Three strictly correlated electrons in a row of two Gaussian dots

On a continuous line, the density ρ is a sum of normalized peaks, with weights 0.9 for exp(−0.5x²) and 2.1 for exp(−2(x − 2)²). Pairs at distance d repel with w = 1/(d + 1). V is the least mean repulsion of any plan, a joint distribution of the three positions with density ρ.

Bounds on the repulsion are rounded outwards (lower ones down, upper ones up), but the terms of a sum to the nearest. Gaps come from the printed numbers.

Let N(x) be the mean number to the left of x. For falling, convex w, Seidl's plan is optimal (Colombo, De Pascale and Di Marino): draw t uniformly from (0, 1), and put the electrons where N(x) = t, t + 1 and t + 2. It keeps the count in every interval as steady as whole numbers allow. Here the electrons' territories meet at x = 1.32 and 2.04.

To bound its energy, cut t into K equal slices. Since w is convex, a pair's mean repulsion in a slice is at least w at its mean distance (Jensen), and at most the chord of w there, drawn across all distances that the positions' ranges allow (w at the least, if they are unbounded). For K = 5, with the chords from unrounded positions:
t | ranges of the positions | mean positions | repulsion ≥ | ≤
0 to 0.2 | −∞ to −0.76, 1.32 to 1.52, 2.04 to 2.16 | −1.340, 1.429, 2.100 | 0.2653 + 0.2252 + 0.5984 ≥ 1.088 | 1.191
0.2 to 0.4 | −0.76 to −0.14, 1.52 to 1.68, 2.16 to 2.29 | −0.438, 1.602, 2.224 | 0.3289 + 0.2731 + 0.6165 ≥ 1.218 | 1.232
0.4 to 0.6 | −0.14 to 0.43, 1.68 to 1.81, 2.29 to 2.44 | 0.140, 1.742, 2.364 | 0.3843 + 0.3102 + 0.6165 ≥ 1.311 | 1.327
0.6 to 0.8 | 0.43 to 0.99, 1.81 to 1.92, 2.44 to 2.66 | 0.718, 1.866, 2.543 | 0.4655 + 0.3540 + 0.5963 ≥ 1.415 | 1.441
0.8 to 1 | 0.99 to 1.32, 1.92 to 2.04, 2.66 to ∞ | 1.17, 1.98, 2.89 | 0.5525 + 0.3676 + 0.5236 ≥ 1.443 | 1.607

Averaging over the slices, with the last upper bound standing for V in gap/V:
K | V ≥ | V ≤ | gap/V | time
1 | 1.25 | 2.59 | 103% | <0.01 s
2 | 1.28 | 1.62 | 26% | 0.01 s
5 | 1.2950 | 1.3596 | 5.0% | 0.01 s
20 | 1.2981 | 1.3055 | 0.57% | 0.05 s
100 | 1.29847 | 1.29930 | 0.064% | 0.3 s
500 | 1.298516 | 1.298629 | 0.0087% | 1 s

The dual certificate is the Kantorovich potential u, whose slope at x is the leftward force from the other electrons when one is at x. With u(−∞) = 0, uncertified and from unrounded positions:
x | ρ | N(x) | the others | u′ | u
−2 | 0.049 | 0.020 | 1.3, 2.1 | 0.09 | 0.43
−1.5 | 0.12 | 0.060 | 1.4, 2.1 | 0.11 | 0.48
−1 | 0.22 | 0.143 | 1.5, 2.1 | 0.14 | 0.54
−0.5 | 0.32 | 0.278 | 1.6, 2.2 | 0.18 | 0.62
0 | 0.36 | 0.450 | 1.7, 2.3 | 0.23 | 0.72
0.5 | 0.34 | 0.625 | 1.8, 2.5 | 0.30 | 0.85
1 | 0.44 | 0.805 | 1.9, 2.7 | 0.41 | 1.03
1.5 | 1.1 | 1.173 | −0.9, 2.1 | 0.28 | 1.22
2 | 1.7 | 1.930 | 1.2, 2.9 | −0.05 | 1.32
2.5 | 1.0 | 2.661 | 0.6, 1.8 | −0.48 | 1.11
3 | 0.23 | 2.951 | 1.3, 2.0 | −0.39 | 0.88

Moving the peaks, with their shapes fixed (K = 200):
centres | V ≥ | V ≤
0, 1 | 1.50533 | 1.50585
0, 1.5 | 1.40242 | 1.40283
0, 3 | 1.13566 | 1.13597
0, 4 | 1.03398 | 1.03428